Bounds on the spin states of a square-planar d⁷ complex

The cluster has seven orbitals and 11 electrons, with model parameters in eV:
- ion A: orbitals xz, yz, xy, z² and x²−y² at ε = −13, with x²−y² raised by 2; U = 3, J = 0.5
- ligand L: orbitals z² and x²−y² at ε = 0; no interaction
Each atom has Σ εᵢnᵢ + U Σ nᵢ↑nᵢ↓, plus Kanamori's (U − 5J/2)nᵢnⱼ − 2J Sᵢ·Sⱼ + J(c†ᵢ↑c†ᵢ↓cⱼ↓cⱼ↑ + h.c.) for each pair of its orbitals. The hopping −t Σσ (c†ᵢσ cⱼσ + h.c.) has t = 1 for A(z²)–L(z²); t = 1.7 for A(x²−y²)–L(x²−y²). Ligand orbitals are named after the d orbitals whose symmetry they share.

E(S) is this finite model's lowest energy with total spin S, measured from −50.65 eV, the rounded minimum without hopping. Which spin is lowest, and how much of the Hilbert space does a proof need?

Bounds are rounded outwards (lower ones down, upper ones up, after a tiny safety margin that can shift even round values). Unless stated otherwise, differences and percentages come from the printed numbers.

Write n(s) for an atom with n electrons and spin s. The atomic multiplets used below are
- A: 7(1/2) at −50.646, −47 and −45.354; 7(3/2) at −50.5; 8(0) at −50.176, −48.5, −46.5 and −44.324; 8(1) at −49.5 and −47.5; 9(1/2) at −47 and −45; 10(0) at −41
- L: 0 for any filling

Sort the states of spin S into classes by the multiplet on each atom. If a state's parts have lengths xₖ, then ⟨H⟩ ≥ Σ fₖxₖ² − 2Σ τₖₗxₖxₗ, where fₖ is class k's atomic energy and τₖₗ, for l < k, is the norm of the hopping between two classes. So this comparison matrix's lowest eigenvalue bounds E(S) from below. H also conserves the parity of the electron count in each of {A(z²), L(z²)}, {A(x²−y²), L(x²−y²)}, A(xz), A(yz) and A(xy), so each parity sector can have its own matrix, and E(S) is at least the least of their bounds. Numerically a lowest state lies in (odd, even, even, even, even) for S = 1/2 and (odd, odd, even, even, odd) for S = 3/2. There the matrix has 12 classes for S = 1/2 and four classes for S = 3/2.

class | A L | f | τ to earlier rows, S = 1/2 | τ to earlier rows, S = 3/2 | x² at the bound, S = 1/2 | true weight
1 | 7(1/2) 4(0) | 0.004 | – | no such state | 0.396 | 0.419
2 | 7(3/2) 4(0) | 0.15 | no such state | – | – | –
3 | 8(0) 3(1/2) | 0.474 | 0.996 to 1 | no such state | 0.168 | 0.167
4 | 8(1) 3(1/2) | 1.15 | 2.05 to 1 | 1.00 to 2 | 0.247 | 0.256
5 | 8(0) 3(1/2) | 2.15 | 1.19 to 1 | no such state | 0.065 | 0.053
6 | 8(1) 3(1/2) | 3.15 | no such state | 1.70 to 2 | – | –
7 | 7(1/2) 4(0) | 3.65 | – | no such state | 0.00003 | <10⁻⁵
8 | 9(1/2) 2(0) | 3.65 | 1.18 to 3, 0.866 to 4, 0.500 to 5 | no such state | 0.031 | 0.020
9 | 9(1/2) 2(1) | 3.65 | 2.05 to 3, 0.500 to 4, 0.866 to 5 | no such state | 0.053 | 0.052
10 | 8(0) 3(1/2) | 4.15 | 0.0830 to 1, 1.00 to 7 | no such state | 0.001 | 0.00003
11 | 7(1/2) 4(0) | 5.296 | 0.0153 to 3, 0.346 to 4, 0.200 to 5, 0.493 to 10 | no such state | 0.001 | 0.0009
12 | 9(1/2) 2(0) | 5.65 | 0.0868 to 3, 2.08 to 4, 1.20 to 5, 0.866 to 10 | no such state | 0.032 | 0.028
13 | 9(1/2) 2(1) | 5.65 | no such state | 1.70 to 4, 1.00 to 6 | – | –
14 | 8(0) 3(1/2) | 6.326 | 0.0295 to 1, 0.209 to 8, 0.361 to 9, 0.870 to 11, 0.492 to 12 | no such state | 0.0008 | 0.0003
15 | 10(0) 1(1/2) | 9.65 | 1.20 to 8, 2.08 to 9, 1.00 to 12 | no such state | 0.005 | 0.004

With their entries unrounded, the matrices' lowest eigenvalues are at least −2.753 and −1.182. Next, keep all states below a cut in f. Alone they give an upper bound. Keeping their coupling to the rest, whose own block is replaced by floors from its comparison matrix, gives a lower bound. For S = 1/2 the cuts keep 6, 37 and 108 of 112 states. The last row is a verified diagonalization, and the others took 0.1 s in all.

method | E(1/2) | E(3/2)
classes by charge alone | ≥ −3.108 | ≥ −1.692
classes by multiplet | ≥ −3.461 | ≥ −1.264
classes by multiplet and parity | ≥ −2.753 | ≥ −1.182
cut at 1 eV | [−2.753, −0.784] | [−1.182, 0.151]
cut at 3 eV | [−2.753, −2.044] | [−1.182, −0.468]
cut at 6 eV | [−2.654, −2.601] | [−1.182, −1.181]
all states | [−2.6532, −2.6531] | [−1.1811, −1.1810]

For S = 1/2 the multiplet bound in the sector shown misses the last row's upper end by 0.0999 eV, or 3.8% of |E(1/2)|, which measures the gain from hopping. Making the true state's couplings between classes all negative accounts for 78% of the unrounded slack; that part is interference around loops of classes. Finer classes needn't help: for S = 1/2, splitting the charge classes by multiplet lowers the bound. The ground state is a doublet, and the quartet is 1472.0 to 1472.2 meV higher. Given its upper bound, the rows down to classes by charge alone already exclude the other spin shown.

With every hopping scaled, the bound by multiplet and parity and a numerical eigenvector give these brackets.

factor | E(1/2) | E(3/2) | width/|E(1/2)|
0.25 | [−0.3233, −0.3201] | [0.03302, 0.03303] | 1.0%
0.5 | [−1.003, −0.981] | [−0.27075, −0.27074] | 2.2%
1.5 | [−4.744, −4.538] | [−2.28674, −2.28673] | 4.5%
2 | [−6.851, −6.528] | [−3.48441, −3.48440] | 4.9%